Solvable potentials from below for a quadratic-plus-cubic potential in four dimensions

(a) A particle in four dimensions has H = −∇² + V with V = 9r³ + 9r² (ħ²/2m = 1). E₀ < E₁ < … are its levels among radial states. Bound the first levels from below, each by its own solvable potential, and enclose the spacing E₁ − E₀.
(b) E₀ < E₁ < … are its levels with angular momentum ℓ = 3. The rest is as in (a).

Bounds are rounded outwards (lower ones down, upper ones up). Percentages and bounds on E₁ − E₀ come from the rounded numbers as printed.

(a) Here ∇²ψ = ψ″ + 3ψ′/r, with weight r³.

By the min–max principle, V ≥ V₀ + C everywhere puts each level at least C above the matching level of V₀. The best V₀ can differ for each n.

Level n = 0. The harmonic potential V₀ = 169r²/9 has levels eₙ = (13/3)(4n + 4). Since
  V − V₀ + 7/4 = 9r³ − 88r²/9 + 7/4 = (r − 3/4)²(9r + 31/18) + 2(r − 5/8)² + r/48 ≥ 0
min–max gives E₀ ≥ 52/3 − 7/4 = 187/12.

Level n = 1. The harmonic potential V₀ = 81r²/4 has levels eₙ = (9/2)(4n + 4). Since
  V − V₀ + 21/8 = 9r³ − 45r²/4 + 21/8 = (r − 5/6)²(9r + 15/4) + 1/48 ≥ 0
min–max gives E₁ ≥ 36 − 21/8 = 267/8.

Level n = 2. The harmonic potential V₀ = 25r² has levels eₙ = 5(4n + 4). Since
  V − V₀ + 15/2 = 9r³ − 16r² + 15/2 = (r − 6/5)²(9r + 4/5) + (24/5)(r − 23/20)² ≥ 0
min–max gives E₂ ≥ 60 − 15/2 = 105/2.

Upper bounds. The eigenvalues of H on any two-dimensional subspace, its Ritz values, lie above E₀ and E₁ in turn. Take φ = r² e^(−6r) and the orthogonal χ = (r − 2/3)φ. Matrix elements are taken as (g, Hh) = ∫(g′h′ + Vgh). Averaging over the normalized φ², ⟨rⁿ⁺¹⟩/⟨rⁿ⟩ = (n + 8)/12, so ⟨1/r²⟩ = 24/7, ⟨1/r⟩ = 12/7, ⟨r⟩ = 2/3, ⟨r²⟩ = 1/2, ⟨r³⟩ = 5/12, ⟨r⁴⟩ = 55/144 and ⟨r⁵⟩ = 55/144. Then
  (φ, Hφ) = ⟨9r³ + 9r² + 36 − 24/r + 4/r²⟩ = 15/4 + 9/2 + 36 − 288/7 + 96/7 = 471/28
  (φ, Hχ) = ⟨9r⁴ + 3r³ − 6r² + 36r − 54 + 22/r − 8/(3r²)⟩ = 55/16 + 5/4 − 3 + 24 − 54 + 264/7 − 64/7 = 29/112
  (χ, Hχ) = ⟨9r⁵ − 3r⁴ − 8r³ + 40r² − 84r + 65 − 56/(3r) + 16/(9r²)⟩ = 55/16 − 55/48 − 10/3 + 20 − 56 + 65 − 32 + 128/21 = 115/56
  ‖χ‖² = ⟨r² − 4r/3 + 4/9⟩ = 1/2 − 8/9 + 4/9 = 1/18
The Ritz values solve (E − 471/28)(E − 1035/28) = 7569/6272, so E₀ ≤ 753/28 − √((141/14)² + 7569/6272) < 16.77 and E₁ ≤ 753/28 + √((141/14)² + 7569/6272) < 37.03.

So 15.58 ≤ E₀ ≤ 16.77 and 33.37 ≤ E₁ ≤ 37.03, which gives 16.60 ≤ E₁ − E₀ ≤ 21.45. Numerically (not certified) the levels are 16.118, 34.895 and 54.998, so the lower bounds 15.58, 33.37 and 52.50 miss by 2.9%, 8.1% and 13% of the first spacing.

(b) Writing ψ = r³Yf(r), with Y a spherical harmonic, makes f a radial function in 10 dimensions, with ∇²f = f″ + 9f′/r and weight r⁹.

Level n = 0. The harmonic potential V₀ = 196r²/9 has levels eₙ = (14/3)(4n + 10). Since
  V − V₀ + 39/10 = 9r³ − 115r²/9 + 39/10 = 9r(r − 1)² + (47/9)(r − 81/94)² + 21/940 ≥ 0
min–max gives E₀ ≥ 140/3 − 39/10 = 1283/30.

Level n = 1. The harmonic potential V₀ = 25r² has levels eₙ = 5(4n + 10). Since
  V − V₀ + 15/2 = 9r³ − 16r² + 15/2 = (r − 6/5)²(9r + 4/5) + (24/5)(r − 23/20)² ≥ 0
min–max gives E₁ ≥ 70 − 15/2 = 125/2.

Level n = 2. With the same comparison to V₀ = 25r², min–max gives E₂ ≥ 90 − 15/2 = 165/2.

Upper bounds. Take φ = r⁶ e^(−11r) and the orthogonal χ = (r − 1)φ. Averaging over the normalized φ², ⟨rⁿ⁺¹⟩/⟨rⁿ⟩ = (n + 22)/22, so ⟨1/r²⟩ = 121/105, ⟨1/r⟩ = 22/21, ⟨r⟩ = 1, ⟨r²⟩ = 23/22, ⟨r³⟩ = 138/121, ⟨r⁴⟩ = 1725/1331 and ⟨r⁵⟩ = 22425/14641. Then
  (φ, Hφ) = ⟨9r³ + 9r² + 121 − 132/r + 36/r²⟩ = 1242/121 + 207/22 + 121 − 968/7 + 1452/35 = 53087/1210
  (φ, Hχ) = ⟨9r⁴ − 9r² + 121r − 264 + 174/r − 36/r²⟩ = 15525/1331 − 207/22 + 121 − 264 + 1276/7 − 1452/35 = 733/13310
  (χ, Hχ) = ⟨9r⁵ − 9r⁴ − 9r³ + 130r² − 396r + 456 − 216/r + 36/r²⟩ = 201825/14641 − 15525/1331 − 1242/121 + 1495/11 − 396 + 456 − 1584/7 + 1452/35 = 217081/73205
  ‖χ‖² = ⟨r² − 2r + 1⟩ = 23/22 − 2 + 1 = 1/22
The Ritz values solve (E − 53087/1210)(E − 434162/6655) = 537289/8052550, so E₀ ≤ 1452281/26620 − √((284367/26620)² + 537289/8052550) < 43.9 and E₁ ≤ 1452281/26620 + √((284367/26620)² + 537289/8052550) < 65.3.

So 42.7 ≤ E₀ ≤ 43.9 and 62.5 ≤ E₁ ≤ 65.3, which gives 18.6 ≤ E₁ − E₀ ≤ 22.6. Numerically (not certified) the levels are 43.61, 64.45 and 86.09, so the lower bounds 42.7, 62.5 and 82.5 miss by 4.4%, 9.4% and 17% of the first spacing.